Choosing moments to bound the energy of a C₈H₈ dication with one pentagon in the Pariser–Parr–Pople model

The neutral parent is C₈H₈, with the SMILES [CH2]C1=CC(=C)C=C1[CH2]. Its eight carbons, numbered in that order, have one π orbital each, and the eight bonds are 1–2–3–4–5, 6–7–8, 2–7 and 4–6. The Hamiltonian is H = −t Σ hᵢⱼ + U Σ nᵢ↑nᵢ↓ + Σ Vᵢⱼ(nᵢ − 1)(nⱼ − 1), where hᵢⱼ = Σσ (c†ᵢσ cⱼσ + h.c.) hops along a bond. Here t = 2.4 eV and U = 8 eV. The geometry is idealized as flat, with bonds of 1.4 Å, regular rings and radial bonds from the rings. The last sum has each pair of atoms once. At r Å apart, Vᵢⱼ is the screened form U/(2√(1 + 0.6117r²)) rounded to 0.01 eV, which at the shortest distances gives 2.70 eV at 1.40 Å, 1.97 eV at 2.265 Å and 1.82 eV at 2.495 Å.

E₀ is the lowest energy of this finite lattice model with six π electrons. Which of nine families of constraints raise a lower bound on it most?

Bounds are rounded outwards (lower ones down, upper ones up). Unless stated otherwise, gaps and percentages come from the printed numbers.

The Hückel levels are −5.468, −3.162, −2.400, 0 (twice), 1.691, 4.539 and 4.800 eV, so six free electrons close a shell below a gap of 2.400 eV, at a total of −22.06 eV. With the interaction, the best determinant found, which breaks spin symmetry with |n↑ − n↓| up to 0.26, gives E₀ ≤ −14.455 eV, and a Lanczos vector of spin 0 over 3136 determinants gives E₀ ≤ −15.767 eV. Their difference, 1.312 eV, serves as the correlation energy.

A ground state makes the matrix ⟨A†B⟩ positive semidefinite for A, B in any list of operators, and has ⟨A†(Σnᵢ − 6)⟩ = 0, so the least ⟨H⟩ under these conditions is a lower bound. The first list has 1, cᵢσ, nᵢ, nᵢ↑nᵢ↓, cᵢ↑cᵢ↓, the spins Sᵢ and their adjoints. Averaging over spin rotations and the symmetry (1↔8, 2↔7, 3↔6) leaves 119 unknown moments, and the bound is −20.998 eV. No state has the optimal moments found. They make atom 4 empty, single and double with probabilities p₀ = 0.006, p₁ = 0.994 and p₂ = 0.000, for which Cauchy–Schwarz limits √(⟨h₃₄⟩² + ⟨h₄₅⟩² + ⟨h₄₆⟩²) to √(8p₁)(√p₀ + √p₂) = 0.22, yet they have √(1.043² + 1.259² + 1.043²) = 1.94.

At atom 2 the equations of motion are
  [c₂↑, H] = −2.4c₁↑ − 2.4c₃↑ − 2.4c₇↑ + 8n₂↓c₂↑ + φc₂↑,
  [n₂↓c₂↑, H] = 8n₂↓c₂↑ + φn₂↓c₂↑ − 2.4(n₂↓c₁↑ − S⁻₂c₁↓ + c†₁↓c₂↑c₂↓) − 2.4(n₂↓c₃↑ − S⁻₂c₃↓ + c†₃↓c₂↑c₂↓) − 2.4(n₂↓c₇↑ − S⁻₂c₇↓ + c†₇↓c₂↑c₂↓),
where φ = 2.7(n₁ − 1) + 2.7(n₃ − 1) + 2.7(n₇ − 1) + 1.97(n₄ − 1) + … is the potential of the other atoms.
They suggest some of these nine candidates, each taken together with adjoints, spin-rotated images and i ↔ j:
- Hubbard operators: nᵢ↓cᵢ↑ on the 8 atoms
- bond hops: c†ᵢσ cⱼσ′ on the 8 bonds
- spin-dressed electrons: Sᶻᵢcⱼ↑ + S⁻ᵢcⱼ↓ on the 8 bonds
- charge-dressed electrons: nᵢcⱼ↑ on the 8 bonds
- pair-dressed holes: c†ⱼ↓cᵢ↑cᵢ↓ on the 8 bonds
- electron triples: cᵢ↑cᵢ↓cⱼ↑ on the 8 bonds
- spin-dressed Hubbard operators: Sᶻᵢ(nⱼ↓ − ½)cⱼ↑ + S⁻ᵢ(nⱼ↑ − ½)cⱼ↓ on the 8 bonds
- distant spin dressings: Sᶻᵢcₖ↑ + S⁻ᵢcₖ↓ on the 11 pairs i, k two bonds apart
- three-site operators: the spin-½ parts of c†cc, one factor per atom, on the 11 connected triples

Each round tries every candidate left. The table gives the share of the remaining gap that it closes, and the best is kept. A row ends when its family is kept. We stop after five rounds. Figures for sets whose bounds aren't printed use unrounded values.

candidate | round 1 | round 2 | round 3 | round 4 | round 5
Hubbard operators | 76%
bond hops | 66% | 34% | 21% | 39% | 19%
spin-dressed electrons | 0% | 21% | 30% | 62%
charge-dressed electrons | 24% | 40%
pair-dressed holes | 47% | 7% | 21% | 29% | 31%
electron triples | 0.2% | 12% | 0.2% | 0.4% | 3%
spin-dressed Hubbard operators | 0% | 12% | 7% | 35% | 12%
distant spin dressings | 0% | 17% | 18% | 32% | 31%
three-site operators | 0% | 8% | 36%

round | added | moments | largest block | seconds for the kept set | E₀ ≥ | gap/correlation energy
1 | Hubbard operators | 164 | 10 | 0.1 | −17.041 | 97%
2 | charge-dressed electrons | 314 | 19 | 0.3 | −16.533 | 58%
3 | three-site operators | 1646 | 52 | 14 | −16.257 | 37%
4 | spin-dressed electrons | 2008 | 61 | 23 | −15.955 | 14%
5 | distant spin dressings | 2697 | 72 | 42 | −15.897 | 9.9%

The three-site operators work together with the charge-dressed electrons: they raise the bound by 0.107 eV in round 2, but by 0.276 eV in round 3. Once the Hubbard operators are in, the gain from bond hops falls from 3.440 eV to 0.429 eV. Leaving one family out of the final set multiplies its gap by 5.4 (Hubbard operators), 6.0 (charge-dressed electrons), 3.2 (three-site operators), 2.6 (spin-dressed electrons) and 1.45 (distant spin dressings).

Here are some uncertified moments of the optima found, beside the symmetry-averaged trial state's. Spin correlations are left out where the energy needn't fix them yet.

moment | round 1 | round 2 | round 5 | trial state
⟨n₁⟩ | 0.603 | 0.634 | 0.622 | 0.620
⟨n₂⟩ | 0.888 | 0.903 | 0.928 | 0.936
⟨n₃⟩ | 0.804 | 0.731 | 0.704 | 0.696
⟨n₄⟩ | 0.893 | 0.907 | 0.937 | 0.948
⟨n₅⟩ | 0.518 | 0.556 | 0.555 | 0.549
⟨n₁↑n₁↓⟩ | 0.023 | 0.025 | 0.031 | 0.033
⟨n₂↑n₂↓⟩ | 0.140 | 0.150 | 0.164 | 0.170
⟨n₃↑n₃↓⟩ | 0.050 | 0.049 | 0.059 | 0.062
⟨n₄↑n₄↓⟩ | 0.149 | 0.157 | 0.171 | 0.178
⟨n₅↑n₅↓⟩ | 0.018 | 0.020 | 0.025 | 0.027
⟨h₁₂⟩ | 1.313 | 1.318 | 1.337 | 1.356
⟨h₂₃⟩ | 1.051 | 1.055 | 1.061 | 1.068
⟨h₂₇⟩ | 0.722 | 0.720 | 0.692 | 0.672
⟨h₃₄⟩ | 0.968 | 0.952 | 0.932 | 0.931
⟨h₄₅⟩ | 1.249 | 1.278 | 1.312 | 1.329
⟨S₁·S₂⟩ | – | – | −0.248 | −0.254
⟨S₂·S₃⟩ | – | – | −0.145 | −0.141
⟨S₂·S₇⟩ | – | – | −0.062 | −0.057
⟨S₃·S₄⟩ | – | – | −0.113 | −0.109
⟨S₄·S₅⟩ | – | – | −0.228 | −0.234

With the multipliers checked in interval arithmetic, the families kept give −15.897 ≤ E₀ ≤ −15.767 eV. For the plain Hubbard model on the same graph, in units of t, here is the bracket with the first list and Hubbard operators, and the share of it that one more family closes.

model | Hubbard, U = 1t | Hubbard, U = 2t | Hubbard, U = 4t
E₀ ≤ | −8.110 | −7.281 | −6.191
E₀ ≥ | −8.170 | −7.484 | −6.773
bond hops | 0% | 0.1% | 7%
spin-dressed electrons | 44% | 48% | 57%
charge-dressed electrons | 27% | 26% | 33%
pair-dressed holes | 15% | 16% | 18%
electron triples | 0% | 0% | 0%
spin-dressed Hubbard operators | 20% | 22% | 32%
distant spin dressings | 38% | 36% | 33%
three-site operators | 21% | 19% | 14%